Temple's inequality for a quadratic-plus-quartic potential in three dimensions

(a) A particle in three dimensions has H = −∇² + V with V = r⁴/20 + r²/4 (ħ²/2m = 1). E₀ is its lowest energy. Enclose E₀ from the mean and variance of H in simple states, with a proved bound on the next level.
(b) As in (a), with V = r⁴/20 + r²/2.

Bounds are rounded outwards (lower ones down, upper ones up), and energy variances are rounded up. Gaps and percentages come from the rounded numbers as printed.

(a) The ground state has no node, so work among radial states. Here ∇²ψ = ψ″ + 2ψ′/r, with weight r².

Let E₁ be the next level in this sector. The harmonic potential V₀ = 9r²/16 has levels eₙ = (3/4)(4n + 3). Since
  V − V₀ + 1/2 = r⁴/20 − 5r²/16 + 1/2 = (1/20)(r² − 25/8)² + 3/256 ≥ 0
min–max gives E₁ ≥ 21/4 − 1/2 = 19/4.

If E₁ ≥ ρ, then (H − E₀)(H − ρ) ≥ 0, so a state of mean energy η < ρ and variance σ² gives Temple's bounds η − σ²/(ρ − η) ≤ E₀ ≤ η. Take ρ = 19/4.

For ψ = φ = e^(−3r²/8), (H − 9/4)ψ = (r⁴/20 − 5r²/16)φ. Averaging over the normalized φ², ⟨rⁿ⁺²⟩/⟨rⁿ⟩ = 2(n + 3)/3, so ⟨r²⟩ = 2, ⟨r⁴⟩ = 20/3, ⟨r⁶⟩ = 280/9 and ⟨r⁸⟩ = 560/3. Then
  (ψ, (H − 9/4)ψ) = ⟨r⁴/20 − 5r²/16⟩ = 1/3 − 5/8 = −7/24
  ‖(H − 9/4)ψ‖² = ⟨r⁸/400 − r⁶/32 + 25r⁴/256⟩ = 7/15 − 35/36 + 125/192 = 419/2880
so η = 9/4 − 7/24 = 47/24 and σ² = 419/2880 − (7/24)² = 29/480. Thus E₀ ≥ 47/24 − (29/480)/(19/4 − 47/24) = 15571/8040 > 1.93669.

For ψ = (1 + r²/5)φ with φ = e^(−r²/2), (H − 2)ψ = (r⁶/100 − r⁴/10 + r²/4 − 1/5)φ. Averaging over the normalized φ², ⟨rⁿ⁺²⟩/⟨rⁿ⟩ = (n + 3)/2, so ⟨r²⟩ = 3/2, ⟨r⁴⟩ = 15/4, ⟨r⁶⟩ = 105/8, ⟨r⁸⟩ = 945/16, ⟨r¹⁰⟩ = 10395/32 and ⟨r¹²⟩ = 135135/64. Then
  ‖ψ‖² = ⟨r⁴/25 + 2r²/5 + 1⟩ = 3/20 + 3/5 + 1 = 7/4
  (ψ, (H − 2)ψ) = ⟨r⁸/500 − r⁶/100 − r⁴/20 + 21r²/100 − 1/5⟩ = 189/1600 − 21/160 − 3/16 + 63/200 − 1/5 = −137/1600
  ‖(H − 2)ψ‖² = ⟨r¹²/10000 − r¹⁰/500 + 3r⁸/200 − 27r⁶/500 + 41r⁴/400 − r²/10 + 1/25⟩ = 27027/128000 − 2079/3200 + 567/640 − 567/800 + 123/320 − 3/20 + 1/25 = 1667/128000
so η = 2 + (−137/1600)/(7/4) = 5463/2800 and σ² = (1667/128000)/(7/4) − (137/2800)² < 0.00505. Thus E₀ ≥ 5463/2800 − 0.00505/(19/4 − 5463/2800) > 1.94926.

So 1.94926 ≤ E₀ ≤ 1.95108, a gap of 0.093% of the zero-point energy. Numerically (uncertified) E₀ ≈ 1.950544. On the same scale the lower bounds 1.93669 and 1.94926 miss it by 0.71% and 0.066%, and the upper bounds 1.95834 and 1.95108 by 0.40% and 0.027%. By Eckart's inequality the last state has a squared overlap of at least (ρ − η)/(ρ − E₀) ≥ (7837/2800)/(19/4 − 1.94926) ≥ 0.99935 with the true one.

(b) The harmonic potential V₀ = r² has levels eₙ = 4n + 3. Since
  V − V₀ + 5/4 = r⁴/20 − r²/2 + 5/4 = (1/20)(r² − 5)² ≥ 0
min–max gives E₁ ≥ 7 − 5/4 = 23/4.

Take ρ = 23/4.

For ψ = φ = e^(−9r²/20), (H − 27/10)ψ = (r⁴/20 − 31r²/100)φ. Averaging over the normalized φ², ⟨rⁿ⁺²⟩/⟨rⁿ⟩ = 5(n + 3)/9, so ⟨r²⟩ = 5/3, ⟨r⁴⟩ = 125/27, ⟨r⁶⟩ = 4375/243 and ⟨r⁸⟩ = 21875/243. Then
  (ψ, (H − 27/10)ψ) = ⟨r⁴/20 − 31r²/100⟩ = 25/108 − 31/60 = −77/270
  ‖(H − 27/10)ψ‖² = ⟨r⁸/400 − 31r⁶/1000 + 961r⁴/10000⟩ = 875/3888 − 1085/1944 + 961/2160 = 1087/9720
so η = 27/10 − 77/270 = 326/135 and σ² = 1087/9720 − (77/270)² < 0.0306. Thus E₀ ≥ 326/135 − 0.0306/(23/4 − 326/135) > 2.4056.

So 2.4056 ≤ E₀ ≤ 2.4149, a gap of 0.39% of the zero-point energy. Numerically (uncertified) E₀ ≈ 2.41062. On the same scale the lower bound misses it by 0.21%, and the upper by 0.18%. By Eckart's inequality this state has a squared overlap of at least (ρ − η)/(ρ − E₀) ≥ (1801/540)/(23/4 − 2.4056) ≥ 0.9972 with the true one.